The spinless Salpeter equation for two massless quarks in a Song–Lin-type potential

In the continuum in three dimensions (ħ = c = 1, r in GeV⁻¹), H = 2|p| + V(r), with V = −0.9/√r + 0.5√r. Bound the lowest level E for ℓ = 0, 1 and 2. Gaps are relative to the kinetic energy.

Bounds are rounded outwards (lower ones down, upper ones up). Gaps and other percentages come from the printed numbers.

Two local substitutes for the root give lower bounds. One is Herbst's inequality, which in the sector ℓ is |p| ≥ C/r with C = 2Γ(ℓ/2 + 1)²/Γ(ℓ/2 + ½)². The other uses that the square root is operator monotone: for any φ(r), p² ≥ M = φ′ + (2ℓ + 2)φ/r − φ², so H ≥ V + 2√M if M ≥ 0. From above, the root lies below each tangent (p² + μ²)/(2μ), which gives a Schrödinger operator, and Ritz's method can take it exactly in momentum space. All bounds are proved in interval arithmetic. Brackets show the gap to the best bound on the other side.

For ℓ = 0, where the kinetic energy is about 0.726 (uncertified):
- With C = 2/π, V + 2C/r ≥ 0.7063, with its minimum at r ≈ 1.9, so E ≥ 0.706 (50%).
- φ = 0.99/(2 + r) gives M = 1.98/(r(2 + r)) − 1.9701/(2 + r)² and E ≥ 0.775 (41%), tightest at r ≈ 2.1.
- φ = 0.3/(2 + r) + 0.69r/(4 + r²) gives M = 0.6/(r(2 + r)) + 2.07/(4 + r²) − 0.39/(2 + r)² − 0.414r/((2 + r)(4 + r²)) − 1.8561r²/(4 + r²)² and E ≥ 0.858 (29%), tightest at r ≈ 2.9.
- The best φ solves a Klein–Gordon problem: a validated node count shows p² ≥ max(0.936 − V, 0)²/4, so E ≥ 0.936 (19%).
- The tangent μ = 0.36 adds 0.36 to the level of p²/0.36 + V, at most 0.8034, so E ≤ 1.164 (31%).
- The radial function e^(−0.43r) has ⟨V⟩ = 357√86 √π/17200 ≈ 0.3412 and ⟨p²⟩ = 0.1849, so Jensen's inequality would put its kinetic term below 0.8600. Its momentum density, ∝ p²/(p² + 0.1849)⁴, gives about 0.7300, so E ≤ 1.072 (19%).
- Polynomials of 4, 6 and 8 terms times e^(−0.4r) give E ≤ 1.07066, 1.07064 and 1.07064 (0.9 s).
So 0.936 ≤ E ≤ 1.07064, a gap of 19%. The last Ritz step gained under 0.1% of that.

For ℓ = 1, where the kinetic energy is about 0.787 (uncertified):
- With C = π/2, V + 2C/r ≥ 1.3333, with its minimum at r ≈ 4.3, so E ≥ 1.333 (27%).
- φ = 2.9/(5 + r) gives M = 11.6/(r(5 + r)) − 11.31/(5 + r)² and E ≥ 1.400 (19%), tightest at r ≈ 4.5.
- φ = 0.6/(5 + r) + 0.15r e^(−0.2r) gives M = 0.75e^(−0.2r) − 0.03r e^(−0.2r) + 2.4/(r(5 + r)) − 0.0225r²e^(−0.4r) − 0.18r e^(−0.2r)/(5 + r) − 0.96/(5 + r)² and E ≥ 1.479 (8.9%), tightest at r ≈ 6.4.
- The best φ gives E ≥ 1.517 (4.1%).
- The tangent μ = 0.4 adds 0.4 to the level of p²/0.4 + V, at most 1.2084, so E ≤ 1.609 (12%).
- The radial function r e^(−0.44r) has ⟨V⟩ = 5103√22 √π/56320 ≈ 0.7533 and ⟨p²⟩ = 0.1936, so Jensen's inequality would put its kinetic term below 0.8800. Its momentum density, ∝ p⁴/(p² + 0.1936)⁶, gives about 0.7968, so E ≤ 1.551 (4.3%).
- Polynomials of 4, 6 and 8 terms times r e^(−0.4r) give E ≤ 1.54938, 1.54926 and 1.54926 (1.0 s).
So 1.517 ≤ E ≤ 1.54926, a gap of 4.1%. The last Ritz step gained under 0.1% of that.

For ℓ = 2, where the kinetic energy is about 0.850 (uncertified):
- With C = 8/π, V + 2C/r ≥ 1.7048, with its minimum at r ≈ 6.3, so E ≥ 1.704 (19%).
- φ = 4.7/(5 + r) gives M = 28.2/(r(5 + r)) − 26.79/(5 + r)² and E ≥ 1.756 (13%), tightest at r ≈ 6.9.
- φ = 2/(5 + r) + 0.0596r e^(−0.1r) gives M = 0.4172e^(−0.1r) − 0.00596r e^(−0.1r) − 0.00355216r²e^(−0.2r) + 12/(r(5 + r)) − 0.2384r e^(−0.1r)/(5 + r) − 6/(5 + r)² and E ≥ 1.819 (5.5%), tightest at r ≈ 6.4.
- The best φ gives E ≥ 1.851 (1.7%).
- The tangent μ = 0.43 adds 0.43 to the level of p²/0.43 + V, at most 1.4807, so E ≤ 1.911 (7.1%).
- The radial function r² e^(−0.46r) has ⟨V⟩ ≈ 1.0096 and ⟨p²⟩ = 0.2116, so Jensen's inequality would put its kinetic term below 0.9200. Its momentum density, ∝ p⁶/(p² + 0.2116)⁸, gives about 0.8568, so E ≤ 1.867 (1.9%).
- Polynomials of 4, 6 and 8 terms times r² e^(−0.5r) give E ≤ 1.86548, 1.86548 and 1.86548 (1.0 s).
So 1.851 ≤ E ≤ 1.86548, a gap of 1.7%. The last Ritz step gained under 0.1% of that.

The step from ℓ = 0 to ℓ = 1 is therefore between 0.44 and 0.62 GeV.